Is there a gap in a qubit chain with the move 001 ↔ 100?

Each site of an infinite chain has the states |0⟩, |1⟩, and H = Σhᵢ, where hᵢ acts on 3 consecutive sites as 2P₁ + P₂, with orthogonal projectors on
P₁: |001⟩ − |100⟩
P₂: |011⟩
Bound Δ, the infimum of the positive spectrum over all finite defects and domain walls between zero-energy states.

Lower bounds on the levels εₘ are rounded down.

The moves conserve the count N(1). Up to period 3, the repeating patterns on which no term acts are 0, 1 and 01.

On 4 sites, h₁+h₂ splits the strings on which it acts into connected classes:
0001 0100 (and 1 more with this spectrum): [[1,−1], [−1,1]], eigenvalues 0, 2
0011 1001 1100: [[2,−1,0], [−1,2,−1], [0,−1,1]], characteristic polynomial x³ − 5x² + 6x − 1, eigenvalues 0.198, 1.55, 3.25
0110 (and 2 more with this spectrum): 1

On 5 sites, h₁+h₂+h₃ has these classes:
00001 00100 10000 (and 1 more with this spectrum): [[1,−1,0], [−1,2,−1], [0,−1,1]], eigenvalues 0, 1, 3
00010 01000: [[1,−1], [−1,1]], eigenvalues 0, 2
00011 01001 01100: [[2,−1,0], [−1,2,−1], [0,−1,2]], characteristic polynomial (x − 2)(x² − 4x + 2), eigenvalues 2 − √2, 2, 2 + √2
00110 10010 11000: [[2,−1,0], [−1,2,−1], [0,−1,1]], characteristic polynomial x³ − 5x² + 6x − 1, eigenvalues 0.198, 1.55, 3.25
00111 10011 11001 11100: [[2,−1,0,0], [−1,3,−1,0], [0,−1,2,−1], [0,0,−1,1]], characteristic polynomial x⁴ − 8x³ + 20x² − 17x + 3, eigenvalues 0.236, 1.31, 2.40, 4.06
01011 (and 6 more with this spectrum): 1

Lower bounds. Let εₘ be the least nonzero level of m consecutive terms with open ends. Terms more than 2 apart commute, so their products are ≥ 0, and ‖h‖ ≤ 2. Squaring the block and adding its translates, as Knabe did, then gives Δ ≥ (mεₘ − 2² × 2)/(m − 2), which no length below makes positive. A semidefinite program also looks for a γ for which H² − γH splits into positive m-term pieces and positive distant products, so Δ ≥ γ.
m | largest matrix | εₘ ≥ | in the class of | unknowns in the program | γ | seconds
3 | 4 | 0.1980 | 00110 | 11 | fails (≈ −0.17) | 0.03
4 | 6 | 0.1206 | 001101 | 36 | fails (≈ −0.0089) | 0.06
5 | 10 | 0.1206 | 0011010 | 108 | none | 0.1
6 | 15 | 0.0810 | 00110101 | 302 | none | 0.2
7 | 21 | 0.0810 | 001101010 | – | not run | 0.08
8 | 35 | 0.0581 | 0011010101 | – | not run | 0.1
9 | 56 | 0.0581 | 00110101010 | – | not run | 0.3

Upper bounds. H maps a finite defect in such patterns only to other shapes and positions of it, and any positive level among these is at least Δ (z is the Bloch phase per step, tried at ±1). A search of dozens of defects for low levels gave these examples:
- …111 00 111… only hops, in steps of 1. On it H = 3 − z − z⁻¹. At z = 1 this is 1.
- …000 1 000… only hops, in steps of 2. On it H = 2 − z − z⁻¹. Its rank is 0 at z = 1 but 1 at z = −1. So a band rises continuously from zero, as about 4.0 times the squared change in wave number.

Hence Δ = 0, and no block of any length could give a positive bound.